Raising a lower bound one operator at a time: 8 electrons in 7 orbitals of triazene with its N3–H6 bond stretched to 2.45 Å

Triazene (H₃N₃, SMILES NN=N, with its heavy atoms numbered from the left), with its N3–H6 bond stretched from 1.04 to 2.45 Å. Bond lengths in Å: N2–N3 1.22. We keep 8 electrons in 7 localized RHF/cc-pVDZ orbitals, and freeze the other 16. Filled in the mean field: 1 = σ(N2–N3), 2 = sp(N3), 3 = π(N2–N3), 4 = σ(N3–H6). Empty: 5 = σ*(N3–H6), 6 = π*(N2–N3), 7 = σ*(N2–N3).

Let a_p and b_p remove an up and a down electron from orbital p, and E_pq = a_p†a_q + b_p†b_q. Then H = Σ h_pq E_pq + ½ Σ (pq|rs) (E_pq E_rs − δ_qr E_ps) is defined by these rounded integrals, with h_pq = h_qp and (pq|rs) = (qp|rs) = (rs|pq). Any others are set to zero. That can drop small repulsion integrals, apart from their mean field, which we add to h. With that and the rounding, this H is only a model of the active space. Energies are in millihartree.
h11 = −4973, h22 = −4179, h33 = −3857, h44 = −2625, h55 = −3262, h66 = −3305, h77 = −3430, h12 = −193, h14 = 9, h17 = 369, h24 = −60, h25 = −43, h27 = 102, h36 = 401, h45 = −890, h47 = 84, h57 = −71
(11|11) = 902, (11|22) = 500, (11|33) = 622, (11|44) = 320, (11|55) = 472, (11|66) = 581, (11|77) = 790, (22|22) = 779, (22|33) = 504, (22|44) = 352, (22|55) = 507, (22|66) = 466, (22|77) = 540, (33|33) = 557, (33|44) = 296, (33|55) = 422, (33|66) = 531, (33|77) = 595, (44|44) = 398, (44|55) = 393, (44|66) = 278, (44|77) = 318, (55|55) = 484, (55|66) = 400, (55|77) = 477, (66|66) = 553, (66|77) = 582, (77|77) = 761
(13|13) = 73, (15|15) = 21, (16|16) = 25, (17|17) = 183, (23|23) = 53, (24|24) = 33, (25|25) = 71, (26|26) = 54, (27|27) = 43, (36|36) = 160, (37|37) = 34, (45|45) = 159, (57|57) = 30, (67|67) = 40
(11|27) = −71, (11|45) = 164, (11|47) = −27, (11|57) = 23, (22|17) = −123, (22|27) = 61, (22|36) = −165, (22|45) = 188, (22|57) = 36, (33|17) = −16, (33|27) = −34, (33|36) = −20, (33|45) = 139, (33|47) = −15, (33|57) = 21, (44|17) = −46, (44|24) = 16, (44|25) = 22, (44|36) = −51, (44|45) = −30, (55|17) = −73, (55|36) = −75, (55|45) = 75, (55|57) = 15, (66|17) = 26, (66|27) = −32, (66|36) = 31, (66|45) = 124, (66|47) = −17, (66|57) = 16, (77|27) = −47, (77|45) = 165, (77|47) = −23, (77|57) = 25
(12|17) = −29, (12|36) = −22, (13|23) = 27, (13|26) = −32, (13|67) = 48, (14|15) = 15, (14|25) = 18, (14|57) = −17, (15|24) = 15, (15|25) = 21, (15|57) = −19, (16|23) = −15, (16|37) = 28, (17|27) = −22, (17|36) = 131, (17|45) = −48, (23|26) = −52, (23|37) = −19, (23|67) = 15, (24|25) = 47, (24|57) = −15, (25|57) = −21, (26|67) = −20, (27|36) = −26, (36|45) = −46, (45|57) = 17

E₀ is the lowest energy of this finite-basis H for 8 electrons with total spin 0. ⟨H⟩ is linear in the moments γ_pq = ⟨E_pq⟩ and Γ(pq|rs) = ⟨E_pq E_rs⟩ − δ_qr γ_ps, the spin-free one- and two-electron reduced density matrices (RDMs). As H is real, we can take the state to be real, with γ_pq = γ_qp and Γ(pq|rs) = Γ(rs|pq) = Γ(qp|sr). Minimizing ⟨H⟩ over all values of the moments that meet a chosen set of necessary conditions is a semidefinite program, and gives a lower bound (the variational 2-RDM method, or bootstrap).

Our operators are the excitations E_pq, the triplet excitations M_pq = √6 b_p†a_q, the singlet pairs S_pq = b_q a_p + b_p a_q, the triplet pairs T_pq = √6 a_q a_p, the hole pairs S† and T†, and c_p = √2 a_p and c†. The square roots only clear fractions. Averaging a state over all directions of its spin leaves γ and Γ unchanged, so we always do so, for trial states too. Then γ and Γ determine the averages of our operators' products. Normal ordering gives
⟨E_pq†E_rs⟩ = δ_pr γ_qs + Γ(qp|rs)
⟨M_pq†M_rs⟩ = 3δ_pr γ_qs − Γ(qp|rs) − 2Γ(qs|rp)
⟨S_pq†S_rs⟩ = Γ(pr|qs) + Γ(ps|qr)
For holes, add 2δ_pq w_rs + 2δ_rs w_pq − δ_ps w_rq − δ_rq w_ps to each Γ(pq|rs), where w = δ − γ.

The N-representability conditions that we impose are:
- Sum rules, two for the number of electrons and one for the total spin: Σ γ_pp = 8, Σ_r Γ(pq|rr) = 7γ_pq and Σ_r Γ(pr|rq) = −2γ_pq.
- Box bounds: 0 ≤ γ_pp ≤ 2, 0 ≤ Γ(pp|qq) ≤ 4, and any other γ is within ±1 and Γ within ±2.
- ⟨A†A⟩ ≥ 0 for each single operator A above.
- The square O†O has ⟨O†O⟩ ≥ 0 for every real combination O of the operators in a chosen basis, so that their moment matrix ⟨A†B⟩ is positive semidefinite. It has a block for each type of operator, and the constant 1 counts as type E. Complete blocks give the P (S, T), Q (S†, T†) and G (E, M) conditions.

This H is small enough to diagonalize, so we do that first. To make a trial state, we take the main kets of the exact lowest state, and optimize and round their amplitudes. This trial state, which we don't normalize, gives an upper bound. In its kets, pq creates the singlet pair a_p†b_q† + a_q†b_p†, and pp creates a_p†b_p†.
ψ = 200|11 22 33 44⟩ − 75|11 22 33 55⟩ − 33|11 22 44 66⟩ + 21|11 22 33 45⟩ + 13|11 22 55 66⟩ − 11|22 33 44 77⟩ − 9|11 24 33 55⟩ − 9|11 33 44 55⟩ + 7|11 22 36 44⟩ − 7|11 33 44 66⟩ + 6|11 22 33 57⟩ − 6|17 22 36 44⟩ + 5|11 22 36 45⟩ − 4|11 22 36 55⟩ − 4|11 22 45 66⟩ + 4|13 22 44 67⟩ + 4|22 33 55 77⟩ − 3|11 22 44 77⟩ + 3|11 27 36 44⟩ − 3|11 33 44 77⟩ + 3|14 22 33 55⟩ + 3|17 22 36 55⟩ + 3|22 44 66 77⟩ + 2|11 24 55 66⟩ + 2|11 33 55 66⟩ − 2|12 33 44 66⟩ − 2|12 33 44 77⟩ − 2|13 22 55 67⟩ + 2|17 22 33 45⟩ − 2|22 33 44 66⟩ − |11 27 36 55⟩ + |12 33 55 77⟩ + |12 44 66 77⟩ − |14 22 33 57⟩ − |17 22 36 45⟩ − |17 22 45 66⟩ − |22 33 45 77⟩ − |22 55 66 77⟩
Its energy is U ≈ −18707.606, and its correlation energy, counted from its first ket, is 134. The orbitals hold 1.98, 1.99, 1.93, 1.73, 0.28, 0.07 and 0.02 electrons. By the gap we mean U minus the lower bound, and by a gain or loss a rise or fall of the lower bound. We also solve with complete blocks beforehand, and use that bound and E₀ to judge our progress and decide when to stop.

We start with the operators that come nearest to annihilating ψ, those whose ⟨A†A⟩ in ψ is under 0.3 times its average over all states with this number and spin:
Block E: all but the constant, E11, E22, E33, E41, E42, E43, E44, E45, E51, E52, E53, E54, E61, E62, E63, E64, E65, E71, E72, E73, E74 and E75
Block M: all but M41, M42, M43, M45, M51, M52, M53, M54, M61, M62, M63, M64, M65, M71, M72, M73, M74 and M75
Block S: S16, S17, S26, S27, S36, S37, S45, S46, S47, S56, S57, S66, S67, S77
Block S†: all but S44†, S46†, S47†, S55†, S56†, S57†, S66†, S67† and S77†
Block T: all but T12, T13, T14, T15, T23, T24, T25, T34 and T35
Block T†: all but T46†, T47†, T56†, T57† and T67†
Block c: c5, c6, c7
Block c†: c1†, c2†, c3†
The bound is then −22665.

At each step we look for single operators or small groups that would rule out the current minimizer, and shortlist them, mainly by cheap estimates that use ψ. We try each candidate by solving again, and keep the one that raises the bound most per operator. Those that we show or work through are picked afterwards: the winner, and a sample that favours large gains and violations. Choices are made before rounding, and ties or very near ties are broken arbitrarily. Gains, losses and computed bounds follow from the rounded gaps, so a very small gain or loss shows as zero. Moments, matrix entries, weights and other diagnostics are each rounded from unrounded values, so they can disagree in the last digits, or show as zero when small. Numbers are computed in floating point unless they are called proved. Proved bounds are rounded outwards, and the windows between them come from the printed numbers, as do percentages. By the minimizer we mean the optimal moments, taken near their analytic centre if they aren't unique.

The dual solution is a certificate: it writes ⟨H⟩ as the bound plus nonnegative terms, such as weighted squares. A term's slack is its value in ψ, so the slacks add up to the gap and show where the bound, or ψ, falls short. In a tight certificate, an operator's square can therefore have a large weight only if the operator nearly annihilates ψ. A certificate's split into squares isn't unique, so squares that we quote in different places can come from different splits.

Step 1. The gap is 3957. We try 31 candidates, and show 10.
Slack in each block or other part of the certificate, leaving out any that rounds to zero: box bounds 3842, single operators 36, E 34, M 22, S 4, S† 15, T† 4.
Terms with most slack, taking at most one from each block: 262(2 + Γ(17|36)) has 482; 183(2 + Γ(17|17)) has 346.
(a) The minimizer has Γ(27|36) = 2 (0.06 in ψ; coefficient −52 in ⟨H⟩, counting every term with this moment), Γ(36|36) = −2 (−0.32 in ψ; coefficient 160 in ⟨H⟩), γ33 = 1.59, γ66 = 0.78, γ77 = 0.09, Γ(27|63) = 0.05, Γ(27|72) = −0.03 and Γ(36|63) = −0.59. For O = E63 − 0.9 E27 + 0.8 E36,
⟨O†O⟩ = [γ33 + Γ(36|63)] + 0.81[γ77 + Γ(27|72)] + 0.64[γ66 + Γ(36|63)] − 1.8Γ(27|36) + 1.6Γ(36|36) − 1.44Γ(27|63) = 1.00 + 0.05 + 0.12 − 3.60 − 3.20 − 0.07 = −5.70, against 1.4 in ψ.
Adding E63 would constrain Γ(17|36), Γ(36|36) and Γ(27|36), whose box-bound terms have slack 482 + 269 + 101 = 852. It gains 821.
(b) The minimizer has Γ(44|45) = 2 (0.18 in ψ; coefficient −60 in ⟨H⟩), γ45 = −0.84 (0.11 in ψ; coefficient −1780 in ⟨H⟩), γ44 = 1.34, γ55 = 0.98, Γ(44|44) = 0.67, Γ(44|55) = 1.31 and Γ(45|54) = −0.98. For O = M44 + M45,
⟨O†O⟩ = [3γ44 − 3Γ(44|44)] + [3γ55 − 2Γ(44|55) − Γ(45|54)] + 2[3γ45 − 3Γ(44|45)] = 2.01 + 1.30 − 17.04 = −13.73, against 0.4 in ψ.
Adding M45 would constrain Γ(44|45), Γ(22|45), Γ(17|54), Γ(36|54) and 4 more, whose box-bound terms have slack 322 + 197 + 194 + 187 + 260 = 1160. It gains 700.
(c) The minimizer has Γ(16|37) = −2 (0.02 in ψ; coefficient 56 in ⟨H⟩), Γ(17|36) = −2 (−0.16 in ψ; coefficient 262 in ⟨H⟩), Γ(11|33) = 3.08, Γ(13|31) = −1.53, Γ(66|77) = 0.14 and Γ(67|76) = −0.06. For O = S67 + 0.8 S13,
⟨O†O⟩ = [Γ(66|77) + Γ(67|76)] + 0.64[Γ(11|33) + Γ(13|31)] + 1.6[Γ(16|37) + Γ(17|36)] = 0.08 + 0.99 − 6.40 = −5.33, against 1.0 in ψ.
Adding S13 would constrain Γ(17|36) and Γ(16|37), whose box-bound terms have slack 482 + 113 = 595. It gains 205.
Gains from other candidates: E45 → 625; E45 and E54 → 1377; E45, E54 and E71 → 2074; E71 → 760; M51 → 195; S55† → 417; S77† → 543.
We keep E63, which moves an electron from π(N2–N3) to π*(N2–N3). The new certificate has E63 in the square of E17 + 0.61 E36 + 0.5 E63 + 0.22 E12 + …, with weight 264, and its cross terms with E63 supply all of the coefficient 262 of Γ(17|36) in ⟨H⟩.

Step 2. The gap is 3136. We try 30 candidates, and show 11.
(a) The minimizer has Γ(17|54) = 2 (−0.02 in ψ; coefficient −96 in ⟨H⟩), Γ(45|75) = −2 (0.00 in ψ; coefficient 34 in ⟨H⟩), Γ(45|54) = −0.92 (0.01 in ψ; coefficient 159 in ⟨H⟩), γ55 = 0.99, γ77 = 0.14, Γ(17|71) = 0.01, Γ(17|75) = −0.01 and Γ(57|75) = 0.05. For O = E45 − 0.7 E17 + 0.7 E57,
⟨O†O⟩ = [γ55 + Γ(45|54)] + 0.49[γ77 + Γ(17|71)] + 0.49[γ77 + Γ(57|75)] − 1.4Γ(17|54) + 1.4Γ(45|75) − 0.98Γ(17|75) = 0.07 + 0.07 + 0.09 − 2.80 − 2.80 + 0.01 = −5.36, against 0.34 in ψ.
Adding E45 would constrain Γ(17|54), Γ(36|54), Γ(36|45), Γ(45|55) and Γ(45|75), whose box-bound terms have slack 194 + 187 + 177 + 174 + 68 = 800. It gains 787.
(b) The minimizer has Γ(44|45) = 2 (0.18 in ψ; coefficient −60 in ⟨H⟩), γ45 = −0.81 (0.11 in ψ; coefficient −1780 in ⟨H⟩), γ44 = 1.43, Γ(44|44) = 0.85 and Γ(44|55) = 1.33. For O = M44 + M45,
⟨O†O⟩ = [3γ44 − 3Γ(44|44)] + [3γ55 − 2Γ(44|55) − Γ(45|54)] + 2[3γ45 − 3Γ(44|45)] = 1.74 + 1.23 − 16.86 = −13.89, against 0.4 in ψ.
Adding M45 would constrain Γ(44|45), Γ(17|54), Γ(36|54), Γ(45|55) and 4 more, whose box-bound terms have slack 218 + 194 + 187 + 174 + 329 = 1102. It gains 699.
Gains from other candidates: E45 and E54 → 1389; E54 → 740; M41 → 217; M51 → 189; S11 → 326; S22 → 175; S55 → 392; S44† → 660; S77† → 535.
We keep E45, which moves an electron from σ*(N3–H6) to σ(N3–H6).

Step 3. The gap is 2349. We try 29 candidates, and show 11.
(a) The minimizer has Γ(27|27) = −2 (−0.02 in ψ; coefficient 43 in ⟨H⟩), Γ(37|37) = −2 (−0.02 in ψ; coefficient 34 in ⟨H⟩), Γ(22|22) = 0.33 (1.98 in ψ), γ22 = 1.14, γ33 = 1.47, γ77 = 0.17, Γ(23|23) = −0.04, Γ(33|33) = 1.03 and Γ(77|77) = 0.08. For O = S22† + S77† + 0.9 S33†,
⟨O†O⟩ = [4 − 4γ22 + 2Γ(22|22)] + [4 − 4γ77 + 2Γ(77|77)] + 0.81[4 − 4γ33 + 2Γ(33|33)] + 4Γ(27|27) + 3.6Γ(23|23) + 3.6Γ(37|37) = 0.10 + 3.48 + 0.15 − 8.00 − 0.14 − 7.20 = −11.61, against 3.9 in ψ.
Adding S77† would constrain Γ(17|17), Γ(17|27), Γ(27|27) and Γ(37|37), whose box-bound terms have slack 346 + 87 + 85 + 67 = 585. It gains 535.
(b) The minimizer has Γ(15|25) = −2 (0.00 in ψ; coefficient 42 in ⟨H⟩), Γ(11|55) = 3.21 (0.54 in ψ), γ55 = 1.66, Γ(15|51) = −1.62, Γ(22|55) = 1.98 and Γ(25|52) = −0.64. For O = M15 − M52,
⟨O†O⟩ = [3γ55 − 2Γ(11|55) − Γ(15|51)] + [3γ22 − 2Γ(22|55) − Γ(25|52)] + 6Γ(15|25) = 0.18 + 0.10 − 12.00 = −11.72, against 5.2 in ψ.
Adding M52 would constrain Γ(25|25) and Γ(15|25), whose box-bound terms have slack 137 + 84 = 221. It gains 225.
(c) The minimizer has Γ(45|55) = −1.67 (−0.07 in ψ; coefficient 150 in ⟨H⟩), Γ(45|45) = −2 (−0.64 in ψ; coefficient 159 in ⟨H⟩), γ44 = 1, γ45 = −0.64, Γ(45|54) = −0.60 and Γ(55|55) = 1.32. For O = E54 + 0.8 E45 + 0.6 E55,
⟨O†O⟩ = [γ44 + Γ(45|54)] + 0.64[γ55 + Γ(45|54)] + 0.36[γ55 + Γ(55|55)] + 1.6Γ(45|45) + 1.2[γ45 + Γ(45|55)] + 0.96Γ(45|55) = 0.40 + 0.68 + 1.07 − 3.20 − 2.77 − 1.60 = −5.42, against 1.1 in ψ.
Adding E54 would constrain Γ(45|45) and Γ(17|45), whose box-bound terms have slack 216 + 188 = 404. It gains 602.
Gains from other candidates: E71 → 589; M51 → 211; M71 → 440; S11, S22 and S55 → 861; S12 → 81; S22 → 172; S44† → 495; S44†, S55† and S77† → 1576.
We keep E54, which moves an electron from σ(N3–H6) to σ*(N3–H6).

Step 4. The gap is 1747. We try 29 candidates, and show 12.
Slack by part: box bounds 1543, single operators 26, E 136, M 24, S 2, S† 13, T† 3.
Terms with most slack: 183(2 + Γ(17|17)) has 346; 71(2 + Γ(25|25)) has 137.
(a) The minimizer has Γ(17|17) = −2 (−0.11 in ψ; coefficient 183 in ⟨H⟩) and Γ(17|27) = 2 (0.02 in ψ; coefficient −44 in ⟨H⟩). For A = M17, B = M71 and C = M27,
⟨A†A⟩ = 3γ77 − 2Γ(11|77) − Γ(17|71) = 0.27
⟨A†B⟩ = −3Γ(17|17) = 6, ⟨B†B⟩ = 3γ11 − 2Γ(11|77) − Γ(17|71) = 5.45
⟨A†C⟩ = −2Γ(12|77) − Γ(17|72) = −0.01, ⟨B†C⟩ = −3Γ(17|27) = −6, ⟨C†C⟩ = 3γ77 − 2Γ(22|77) − Γ(27|72) = 0.34
So O = A − B − 0.9C has ⟨O†O⟩ = −17, against 5.2 in ψ.
Adding M71 would constrain Γ(17|17), Γ(16|37), Γ(17|27) and Γ(17|22), whose box-bound terms have slack 346 + 113 + 87 + 2 = 548. It gains 444.
(b) The minimizer has Γ(24|24) = −2 (0.03 in ψ; coefficient 33 in ⟨H⟩), γ22 = 1.16, γ44 = 1.28, Γ(22|44) = 1.39 and Γ(24|42) = 0.00. For O = M24 − M42,
⟨O†O⟩ = [3γ44 − 2Γ(22|44) − Γ(24|42)] + [3γ22 − 2Γ(22|44) − Γ(24|42)] + 6Γ(24|24) = 1.06 + 0.70 − 12.00 = −10.24, against 1.0 in ψ.
Adding M42 would constrain Γ(24|24), Γ(24|57) and Γ(27|44), whose box-bound terms have slack 67 + 60 + 2 = 129. It gains 130.
(c) The minimizer has Γ(27|27) = −2 (−0.02 in ψ; coefficient 43 in ⟨H⟩), Γ(37|37) = −2 (−0.02 in ψ; coefficient 34 in ⟨H⟩), Γ(22|22) = 0.37 (1.98 in ψ), γ33 = 1.46, γ77 = 0.14, Γ(23|23) = −0.05, Γ(33|33) = 1.04 and Γ(77|77) = 0.06. For O = S22† + S77† + 0.9 S33†,
⟨O†O⟩ = [4 − 4γ22 + 2Γ(22|22)] + [4 − 4γ77 + 2Γ(77|77)] + 0.81[4 − 4γ33 + 2Γ(33|33)] + 4Γ(27|27) + 3.6Γ(23|23) + 3.6Γ(37|37) = 0.10 + 3.56 + 0.19 − 8.00 − 0.18 − 7.20 = −11.53, against 3.9 in ψ.
Adding S77† would constrain Γ(17|17), Γ(17|27), Γ(27|27) and Γ(37|37), whose box-bound terms have slack 346 + 87 + 85 + 67 = 585. It gains 534.
Gains from other candidates: E71 → 409; M45 → 262; M52 → 210; M72 → 161; S11 → 321; S11, S22 and S55 → 734; S44† → 287; S55†, S66† and S77† → 1151; S66† → 213.
We keep S77†, which puts a singlet pair into σ*(N2–N3).

Step 5. The gap is 1213. We try 31 candidates, and show 8.
Terms with most slack: 71(2 + Γ(25|25)) has 137; 66(2 − Γ(44|45)) has 120; 56(2 + Γ(16|37)) has 113.
(a) The minimizer has Γ(25|25) = −2 (−0.07 in ψ; coefficient 71 in ⟨H⟩), γ55 = 1.43 (0.28 in ψ), Γ(22|22) = 0.31 (1.98 in ψ), γ22 = 1.12 and Γ(55|55) = 0.86. For O = S22† + S55†,
⟨O†O⟩ = [4 − 4γ22 + 2Γ(22|22)] + [4 − 4γ55 + 2Γ(55|55)] + 4Γ(25|25) = 0.14 + 0.00 − 8.00 = −7.86, against 3.1 in ψ.
Adding S55† would constrain Γ(25|25), Γ(15|25), Γ(57|57) and Γ(15|15), whose box-bound terms have slack 137 + 84 + 60 + 42 = 323. It gains 383.
(b) The minimizer has Γ(16|37) = −2 (0.02 in ψ; coefficient 56 in ⟨H⟩), Γ(11|33) = 2.55, Γ(13|31) = −1.27, Γ(17|36) = −0.36, Γ(66|77) = 0.25 and Γ(67|76) = −0.09. For O = S67 + 0.8 S13,
⟨O†O⟩ = [Γ(66|77) + Γ(67|76)] + 0.64[Γ(11|33) + Γ(13|31)] + 1.6[Γ(16|37) + Γ(17|36)] = 0.16 + 0.82 − 3.78 = −2.80, against 1.0 in ψ.
Adding S13 would constrain Γ(16|37), whose box-bound term has slack 113. It gains 106.
(c) The minimizer has Γ(15|25) = −2 (0.00 in ψ; coefficient 42 in ⟨H⟩), Γ(11|55) = 2.68 (0.54 in ψ), Γ(15|51) = −1.29, Γ(22|55) = 1.59 and Γ(25|52) = −0.33. For O = M15 − M52,
⟨O†O⟩ = [3γ55 − 2Γ(11|55) − Γ(15|51)] + [3γ22 − 2Γ(22|55) − Γ(25|52)] + 6Γ(15|25) = 0.22 + 0.51 − 12.00 = −11.27, against 5.2 in ψ.
Adding M52 would constrain Γ(25|25) and Γ(15|25), whose box-bound terms have slack 137 + 84 = 221. It gains 211.
Gains from other candidates: E51 → 117; E73 → 111; E75 → 183; M45 → 263; S22, S44 and S55 → 424.
We keep S55†, which puts a singlet pair into σ*(N3–H6). The new certificate has S55† in the square of S17† − 0.99 S22† − 0.94 S55† − 0.88 S45† + …, with weight 19, and its cross terms with S55† supply all of the coefficient 71 of Γ(25|25) in ⟨H⟩.

Step 6. The gap is 830. We try 27 candidates, and show 10.
Slack by part: box bounds 522, single operators 30, E 142, M 22, S 5, S† 105, T† 4.
Terms with most slack: 56(2 + Γ(16|37)) has 113; 54(2 + Γ(26|26)) has 105; the square of E17 + 0.63 E63 + 0.61 E36 + 0.24 E66 + … with weight 206 has 86.
(a) The minimizer has Γ(26|26) = −2 (−0.06 in ψ; coefficient 54 in ⟨H⟩), γ66 = 1.02 (0.07 in ψ), Γ(22|22) = 0.72 (1.98 in ψ), γ22 = 1.33 and Γ(66|66) = 0.56. For O = S22† + 0.9 S66†,
⟨O†O⟩ = [4 − 4γ22 + 2Γ(22|22)] + 0.81[4 − 4γ66 + 2Γ(66|66)] + 3.6Γ(26|26) = 0.12 + 0.84 − 7.20 = −6.24, against 2.9 in ψ.
Adding S66† would constrain Γ(26|26) and Γ(16|16), whose box-bound terms have slack 105 + 50 = 155. It gains 234.
(b) The minimizer has Γ(24|24) = −2 (0.03 in ψ; coefficient 33 in ⟨H⟩), γ44 = 1.33 and Γ(44|44) = 0.66. For O = S22† + S44†,
⟨O†O⟩ = [4 − 4γ22 + 2Γ(22|22)] + [4 − 4γ44 + 2Γ(44|44)] + 4Γ(24|24) = 0.12 + 0.00 − 8.00 = −7.88, against 0.61 in ψ.
Adding S44† would constrain Γ(24|24), whose box-bound term has slack 67. It gains 277.
Gains from other candidates: the constant → 63; E73 → 109; E75 → 133; M45 → 195; S11 → 37; S11, S22 and S44 → 220; S13 → 101; S22 → 79.
We keep S44†, which puts a singlet pair into σ(N3–H6). To see why S44† and S55† go together, note that S44†|11 22 33 55⟩ = S55†|11 22 33 44⟩. These kets have amplitudes −75 and 200 in ψ, so they cancel in S44† + 0.38 S55†. Its square averages to 0.0070 in ψ, against 0.49 for S44† alone. The new certificate has S44† in the square of S44† − 0.81 S45† + 0.35 S55† + 0.1 S22† + …, with weight 80, and its cross terms with S44† supply all of the coefficient 33 of Γ(24|24) in ⟨H⟩.

Step 7. The gap is 553. We try 25 candidates, and show 12.
Slack by part: box bounds 395, E 62, M 12, S 5, S† 74, T 2, T† 3.
Terms with most slack: 56(2 + Γ(16|37)) has 113; 54(2 + Γ(26|26)) has 105; 34(2 − Γ(14|57)) has 67.
(a) The minimizer has Γ(16|37) = −2 (0.02 in ψ; coefficient 56 in ⟨H⟩), γ11 = 1.90, γ77 = 0.09, Γ(16|61) = −0.20 and Γ(37|73) = −0.08. For O = E37 + 0.7 E61,
⟨O†O⟩ = [γ77 + Γ(37|73)] + 0.49[γ11 + Γ(16|61)] + 1.4Γ(16|37) = 0.01 + 0.83 − 2.80 = −1.96, against 1.0 in ψ.
Adding E61 would constrain Γ(16|37) and Γ(16|16), whose box-bound terms have slack 113 + 50 = 163. It gains 152.
(b) The minimizer has Γ(26|26) = −2 (−0.06 in ψ; coefficient 54 in ⟨H⟩), γ22 = 1.90, γ66 = 0.26, Γ(22|22) = 1.82 and Γ(66|66) = 0.09. For O = S22† + 0.7 S66†,
⟨O†O⟩ = [4 − 4γ22 + 2Γ(22|22)] + 0.49[4 − 4γ66 + 2Γ(66|66)] + 2.8Γ(26|26) = 0.04 + 1.54 − 5.60 = −4.02, against 1.7 in ψ.
Adding S66† would constrain Γ(26|26) and Γ(16|16), whose box-bound terms have slack 105 + 50 = 155. It gains 176.
Gains from other candidates: E42 → 60; E73 → 111; E75 → 149; M45 → 131; M61 → 154; M75 → 122; S13 → 113; S15 → 64; S47† → 127; S67† → 129.
We keep S66†, which puts a singlet pair into π*(N2–N3). Note that S33†|11 22 44 66⟩ = S66†|11 22 33 44⟩. These kets have amplitudes −33 and 200 in ψ, so they cancel in S33† + 0.17 S66†. Its square averages to 0.0016 in ψ, against 0.11 for S33† alone. The new certificate has S66† in the square of S33† + 0.93 S22† + 0.67 S36† + 0.32 S66† + …, with weight 45, and its cross terms with S66† supply all of the coefficient 54 of Γ(26|26) in ⟨H⟩.

Step 8. The gap is 377. We try 24 candidates, and show 11.
(a) The minimizer has Γ(24|57) = 2 (0.00 in ψ; coefficient −30 in ⟨H⟩). For A = S25† and B = S47†,
⟨A†A⟩ = 2 − γ22 − γ55 + Γ(22|55) + Γ(25|52) = 0.02
⟨A†B⟩ = Γ(24|57) + Γ(27|54) = 1.98, ⟨B†B⟩ = 2 − γ44 − γ77 + Γ(44|77) + Γ(47|74) = 0.33
So O = A − 0.9B has ⟨O†O⟩ = −3.3, against 0.22 in ψ.
Adding S47† would constrain Γ(14|57) and Γ(24|57), whose box-bound terms have slack 67 + 60 = 127. It gains 128.
(b) The minimizer has Γ(57|57) = −1.63 (0.00 in ψ; coefficient 30 in ⟨H⟩), γ55 = 0.34, γ77 = 0.09, Γ(55|77) = 0.09 and Γ(57|75) = 0.03. For O = M57 − 0.9 M75,
⟨O†O⟩ = [3γ77 − 2Γ(55|77) − Γ(57|75)] + 0.81[3γ55 − 2Γ(55|77) − Γ(57|75)] + 5.4Γ(57|57) = 0.06 + 0.66 − 8.80 = −8.08, against 0.71 in ψ.
Adding M75 would constrain Γ(14|57) and Γ(24|57), whose box-bound terms have slack 67 + 60 = 127. It gains 131.
(c) The minimizer has Γ(14|57) = 2 (0.02 in ψ; coefficient −34 in ⟨H⟩), γ44 = 1.69 and Γ(14|41) = −1.65. For O = E14 − 0.9 E75,
⟨O†O⟩ = [γ44 + Γ(14|41)] + 0.81[γ55 + Γ(57|75)] − 1.8Γ(14|57) = 0.04 + 0.30 − 3.60 = −3.26, against 0.20 in ψ.
Adding E75 would constrain Γ(14|57) and Γ(24|57), whose box-bound terms have slack 67 + 60 = 127. It gains 155.
Gains from other candidates: E42 → 60; M45 → 132; M61 → 100; M73 → 92; S15 → 64; S67† → 128; T25 → 53; T47† → 122.
We keep E75, which moves an electron from σ*(N3–H6) to σ*(N2–N3).

In tables, O combines the new operators, and perhaps some already in the basis, so that its square has a negative average at the minimizer.

Step 9. The gap is 221.8. We try 26 candidates, and show 6.
Terms with most slack: 56(2 + Γ(16|37)) has 113; the square of E17 + 0.37 E36 + 0.31 E63 − 0.18 E27 + … with weight 430 has 30; the square of S11† + 0.28 S22† + 0.24 S77† − 0.21 S12† + … with weight 185 has 24.
add | O | ⟨O†O⟩ | in ψ | gain
E11, E44 | E45 + 0.9 E57 − 0.7 E44 + 0.4 E11 + 0.4 E54 | −0.35 | 0.18 | 27.6
E61 | E37 + 0.7 E61 | −1.9 | 1.0 | 93.9
E73 | E16 + 0.6 E73 | −1.7 | 0.72 | 95.3
M63 | M17 − 0.6 M63 | −3.2 | 2.0 | 99.7
M71 | M36 − 0.6 M71 | −3.1 | 2.2 | 100.6
S67† | S13† + 0.7 S67† | −2.5 | 0.76 | 126.9
We keep S67†, which puts a singlet pair into π*(N2–N3) and σ*(N2–N3). Note that S13†|13 22 44 67⟩ = −2 S67†|11 22 33 44⟩ and S13†|17 22 36 44⟩ = S67†|11 22 33 44⟩. In ψ, |13 22 44 67⟩, |17 22 36 44⟩ and |11 22 33 44⟩ have amplitudes 4, −6 and 200, so they cancel in S13† + 0.07 S67†. Its square averages to 0.00046 in ψ, against 0.011 for S13† alone. The new certificate has S67† in the square of S13† + 0.21 S37† + 0.15 S67† + 0.12 S16† + …, with weight 189, and its cross terms with S67† supply all of the coefficient 56 of Γ(16|37) in ⟨H⟩.

If a square averages to −v at the minimizer, forcing it up to zero should raise the bound by about kv²/2, where k is its stiffness. A new operator often gains more than that, since it allows other squares too. One extra solve gives the stiffness of every square: 1/k = gᵀ(∇²Φ)⁻¹g, where g is the gradient of that average with respect to the independent moments, and Φ = −μ Σ log det is the interior-point solver's barrier, summed over the blocks and scalar inequalities, at the central path's point with μ = gap/200. These estimates can be a poor guide, so we leave them out at steps where box bounds account for much of the gap, and out of a step's table, or its set of worked examples, if that has an estimate far above the gap.

Step 10. The gap is 94.9. We try 24 candidates, and show 10.
Slack by part: E 41, M 10, S 2, S† 39, T 1, T† 2.
Terms with most slack: the square of E17 + 0.5 E36 + 0.32 E63 − 0.22 E27 + … with weight 325 has 23; the square of S11† + 0.3 S22† + 0.23 S77† + 0.19 S33† + … with weight 193 has 22.
add | lowest eigenvector of the enlarged matrix | eigenvalue −v | eigenvector's square in ψ | k | kv²/2 | gain
E22 | 0.7 E45 − 0.3 E27 + 0.3 E36 − 0.2 E22 + … | −0.083 | 0.076 | 450 | 1.6 | 3.9
E71 | 0.6 E36 + 0.6 E17 − 0.3 E27 + 0.2 E71 + … | −0.12 | 0.063 | 1100 | 7.9 | 31.7
E72 | 0.6 E17 − 0.5 E27 + 0.4 E36 − 0.1 E72 + … | −0.027 | 0.051 | 640 | 0.2 | 5.2
M61 | 0.6 M67 − 0.6 M37 + 0.4 M31 + 0.1 M61 + … | −0.059 | 0.050 | 120 | 0.2 | 0.9
M65 | 0.8 M56 + 0.6 M65 − 0.1 M46 − 0.1 M34 + … | −1.2 | 0.38 | 1.1 | 0.8 | 1.7
S44 | 0.8 S45 + 0.5 S57 − 0.2 S44 − 0.2 S66 + … | −0.12 | 0.087 | 220 | 1.6 | 2.4
S55 | 0.7 S66 − 0.6 S55 − 0.1 S47 − 0.1 S57 + … | −0.78 | 0.27 | 2.9 | 0.9 | 1.0
T15 | 0.9 T17 + 0.3 T15 − 0.1 T27 − 0.1 T57 + … | −0.076 | 0.037 | 450 | 1.3 | 4.1
T47† | 0.7 T45† + 0.5 T25† − 0.3 T47† − 0.2 T12† + … | −0.12 | 0.058 | 4.9 | <0.1 | 1.5
T67† | 0.7 T13† − 0.5 T37† − 0.4 T16† − 0.1 T67† + … | −0.076 | 0.065 | 390 | 1.1 | 1.2
We keep E71, which moves an electron from σ(N2–N3) to σ*(N2–N3).

Step 11. The gap is 63.2. We try 28 candidates, and show 12.
Slack by part: E 27, M 8, S 2, S† 23, T 1, T† 2.
(a) The minimizer has Γ(44|45) = 0.35 (0.18 in ψ; coefficient −60 in ⟨H⟩), γ45 = 0.25 (0.11 in ψ; coefficient −1780 in ⟨H⟩), Γ(45|54) = −0.012 (0.014 in ψ; coefficient 159 in ⟨H⟩), γ44 = 1.64, γ55 = 0.368, Γ(44|44) = 1.57 and Γ(45|45) = −0.66. For O = E45 + 0.4 E54 − 0.2 E44,
⟨O†O⟩ = [γ55 + Γ(45|54)] + 0.16[γ44 + Γ(45|54)] + 0.04[γ44 + Γ(44|44)] + 0.8Γ(45|45) − 0.4[γ45 + Γ(44|45)] − 0.16Γ(44|45) = 0.356 + 0.260 + 0.128 − 0.528 − 0.240 − 0.056 = −0.080, against 0.048 in ψ.
Adding E44 would give the enlarged matrix the lowest eigenvalue −0.14, whose eigenvector's square has stiffness 400, which suggests a gain of 3.9. It gains 7.2.
(b) The minimizer has Γ(56|56) = 0.53 (0.00 in ψ; coefficient 0 in ⟨H⟩), γ66 = 0.19, Γ(55|66) = 0.18 and Γ(56|65) = 0.03. For O = M56 + 0.8 M65,
⟨O†O⟩ = [3γ66 − 2Γ(55|66) − Γ(56|65)] + 0.64[3γ55 − 2Γ(55|66) − Γ(56|65)] − 4.8Γ(56|56) = 0.18 + 0.46 − 2.54 = −1.90, against 0.67 in ψ.
Adding M65 would give eigenvalue −1.2 and stiffness 0.92, so we expect 0.7. It gains 1.4.
Gains from other candidates: E22 → 4.0; E42 → 1.6; E72 → 3.8; S11 → 1.9; S44 → 3.7; S55 → 0.7; S57† → 2.5; T15 → 1.5; T35 → 0.3; T67† → 0.5.
We keep E44, which counts the electrons in σ(N3–H6). The sum E44 + E55 counts the electrons in σ(N3–H6) and σ*(N3–H6) together, and that number fluctuates much less than its parts: its variance is 0.012 in ψ, against 0.44 for E44 alone.

Steps 12 to 18, showing only what we keep:
step | gap | add | O | ⟨O†O⟩ | in ψ | gain
12 | 56.0 | E11 | E77 + 0.8 E11 − 0.8 E44 − 0.7 E55 + 0.5 E75 | −0.24 | 0.053 | 13.7
13 | 42.3 | E22 | E17 + 0.9 E36 + 0.7 E11 − 0.7 E22 + 0.3 E63 + 0.2 E71 | −0.064 | 0.059 | 6.8
14 | 35.5 | E72 | E27 − 0.6 E36 − 0.2 E63 − 0.1 E71 + 0.1 E72 | −0.014 | 0.029 | 3.4
15 | 32.1 | E65 | E56 − 0.9 E65 | −1.3 | 0.27 | 3.4
16 | 28.73 | 1 | E55 + 0.8 E44 − 0.7 E24 − 0.6 E66 − 1.6 | −0.019 | 0.059 | 3.07
17 | 25.66 | E42 | E17 − 0.8 E57 − 0.6 E36 + 0.3 E42 − 0.1 E55 + 0.04 E71 | −0.015 | 0.039 | 1.41
18 | 24.25 | M71 | M17 + 0.3 M55 − 0.1 M71 | −0.029 | 0.021 | 1.20

With 18 operators added, the bound is −18730.66 and the gap is 23.05. We stop here to keep the program small.

To judge what completing one block would gain, we can add up kv²/2 over the negative eigenvectors that it would have at the last minimizer:
block | lowest eigenvalue | Σ kv²/2 | gain
E | −0.022 | 0.17 | 4.28
M | −0.081 | 0.01 | 6.62
S | −0.19 | 0.34 | 4.21
S† | −0.030 | 0.01 | 0.83
T | −0.011 | 0.24 | 0.57
T† | −0.014 | 0.02 | 0.32
Completing every block, which gives all of P, Q and G, would leave a gap of 10.84. Adding the T1 and T2 conditions as well, ⟨O†O + OO†⟩ ≥ 0 for every cubic O, would leave 2.570.

A cheaper search takes the candidate with the highest score per operator at each step, without trying the others. Let −v be the lowest eigenvalue that the candidate's block would have at the minimizer, and s the average in ψ of that eigenvector's square. To offset the factors √6, we divide the violations in blocks M, T and T† by 3 before comparing them. From the same start, each score picks up to 13 operators, and stops sooner if it finds no candidate that fits. These are its picks, and the gap after each:
By the violation v: S44† → 3294; S77† → 2730; S55† → 2194; S66† → 1781; S47† → 1574; S67† → 1357; E45 → 1001; S55 → 977; E63 → 334; E54 → 94.8; S44 → 82.9; E71 → 49.8; S33 → 48.2.
By the relative violation v/(v + s): M45 → 3257; S44† → 3094; M75 → 2846; M54 → 2617; E45 → 2432; E63 → 1457; S55† → 1168; S77† → 613; S66† → 449; E54 → 211.7; S33 → 210.3; S55 → 209.1; S44 → 203.9.
By their product v²/(v + s): S44† → 3294; S55† → 2799; S77† → 2194; S47† → 1992; S66† → 1574; E45 → 1218; S67† → 1001; S55 → 977; E63 → 334; E54 → 94.8; S44 → 82.9; E71 → 49.8; S33 → 48.2.
The search above left 35.5 after 13 operators.

The sum-of-squares certificate for the conditions that we chose, rounded to rational numbers and verified in exact arithmetic, proves E₀ ≥ −18730.66. These are some of its main squares:
weight | operator | slack
456 | E17 + 0.36 E36 − 0.21 E22 + 0.45 + … | 2.1
155 | S22† + 0.37 S12† + 0.16 S45† + 0.14 S33† + … | 2.1
129 | E36 − 0.38 E22 − 0.32 E55 + 1.26 + … | 1.0
96 | E45 − 0.74 E44 − 0.45 E55 + 1.65 + … | 1.3
60 | S33† − 0.36 S12† + 0.2 S66† − 0.17 S27† + … | 1.4
53 | S44† − 0.75 S45† + 0.31 S55† − 0.25 S14† + … | 0.5
Since E17 puts an electron into the nearly full σ(N2–N3), it nearly annihilates ψ, and its square averages to only 0.021 there.

With the trial state, we have proved −18730.66 ≤ E₀ ≤ −18707.60, a window of 23.06, or 17% of ψ's correlation energy. Our earlier diagonalization gave E₀ ≈ −18709.82, so the lower bound is off by 20.84 and the upper by 2.22.